Lower bounds from spin-reflection positivity for an 11-site piece of the triangular lattice in the attractive Hubbard model

The sites, with one orbital each, lie on a triangular grid:

 1       2   3
   4   5   6   7
 8   9  10
      11

The 18 nearest-neighbour bonds are 2–3, 4–5–6–7, 8–9–10–11, 1–4, 2–5, 2–6, 3–6, 3–7, 4–8, 4–9, 5–9, 5–10, 6–10 and 9–11. The Hamiltonian is H = −t Σ hᵢⱼ + U Σ nᵢ↑nᵢ↓, where hᵢⱼ = Σσ (c†ᵢσ cⱼσ + h.c.) hops along a bond. Here t = 1 and U = −1, so energies are in units of t.

E(N) is the lowest energy of this finite lattice model with N electrons. We certify E(4) and its even neighbours.

Bounds are rounded outwards (lower ones down, upper ones up), unless marked ≈. Differences and percentages come from the printed numbers, and errors marked < are rounded up.

Every multiplet of 4 electrons has a state with two of each spin. Its amplitudes form a 55×55 matrix W, indexed by the up and down occupations a and b. H acts as L(W) = TW + WT + D∘W, where T is the one-body operator for two spinless fermions, ∘ multiplies entries and D(a, b) = −a·b. So D is minus a Gram matrix.

Replacing a Hermitian W by |W| can't raise that term and changes no other, so some lowest state has W₀ ⪰ 0 (Lieb). If W ≻ 0 and L(W) ⪰ eW, then E(4) tr(W₀W) = tr(W₀L(W)) ≥ e tr(W₀W). This matrix form of Barta's bound needs only 55×55 factorizations for 3,025 amplitudes. The one-electron levels are −3.812, −2.461, −1.243, −0.522, −0.149, 0.277, 0.899, 1.320, 1.606, 1.941 and 2.145. W = 1 has L(W) = 2T − 2, so the lowest two give e ≈ 2×(−6.273) − 2 = −14.546. The best determinant found gives −12.99696 and a converged Lanczos vector −13.04003. Errors below are measured from the latter, as shares of the correlation energy between the two, 0.04307.

The matrix exp(−βT) is a number-projected BCS state, and multiplying its entries by exp(−gD), a Gutzwiller factor, keeps it positive. With tr W² = 1 and δ = 10⁻⁷ added to the diagonal, the largest e and the Rayleigh quotient bracket E(4) (a dash is below −100):

β | g = 0 | g = 0.05 | g = 0.1 | g = 0.2 | g = 0.3
0.3 | [−13.50, −8.8] | [−13.52, −8.6] | [−13.55, −8.4] | [−13.59, −7.9] | [−13.64, −7.5]
0.5 | [−13.26, −11.2] | [−13.28, −11.0] | [−13.30, −10.9] | [−13.34, −10.5] | [−13.39, −10.1]
0.7 | [−17.2, −12.24] | [−13.18, −12.17] | [−13.18, −12.09] | [−13.22, −11.8] | [−13.27, −11.5]
1.5 | [–, −12.956] | [−31, −12.975] | [−14.4, −12.981] | [−13.105, −12.946] | [−13.15, −12.84]
3 | [–, −12.993] | [−47, −13.020] | [−37, −13.0338] | [−31, −13.019] | [−28, −12.943]
10 | [–, −12.991] | [–, −13.018] | [–, −13.0324] | [–, −13.018] | [−93, −12.944]

The best lower bound here, at β = 1.5 and g = 0.2, errs by 151%, and the best upper bound, at β = 3 and g = 0.1, by 14%. The latter state's own lower bound is worse than that of W = 1. Lanczos vectors grown from W = 1 needn't be positive, so δ is tuned for their lower bounds.

steps | least eigenvalue of W | δ | E(4) ≥ | error | E(4) ≤ | error
4 | −0.04 | 0.1 | −13.27 | 534% | −11.952 | >1000%
8 | −0.007 | 0.1 | −13.18 | 325% | −13.029 | 26%
12 | −5×10⁻⁵ | 0.003 | −13.0481 | 19% | −13.04000 | 0.070%
16 | −2×10⁻⁶ | 0.001 | −13.0419 | 4.3% | −13.04003 | <0.03%

After 48 Lanczos steps, W's eigenvalues begin 0.997, 0.042, 0.038, 0.034 and 0.025. With δ = 10⁻⁷ it proves −13.04004 ≤ E(4) ≤ −13.04003, in 0.02 s. Other sectors go the same way.

N | size of W | free electrons | E(N) ≥ | E(N) ≤ | E(N) − E(N − 2)
2 | 11 | −7.624 | −7.7788 | −7.7787 | –
4 | 55 | −12.546 | −13.0401 | −13.0400 | [−5.2614, −5.2612]
6 | 165 | −15.032 | −16.0286 | −16.0285 | [−2.9886, −2.9884]
8 | 330 | −16.076 | −17.7480 | −17.7479 | [−1.7195, −1.7193]

So at N = 4 the next pair costs 2.2726 to 2.2730 more than the last, against 2.436 for free electrons.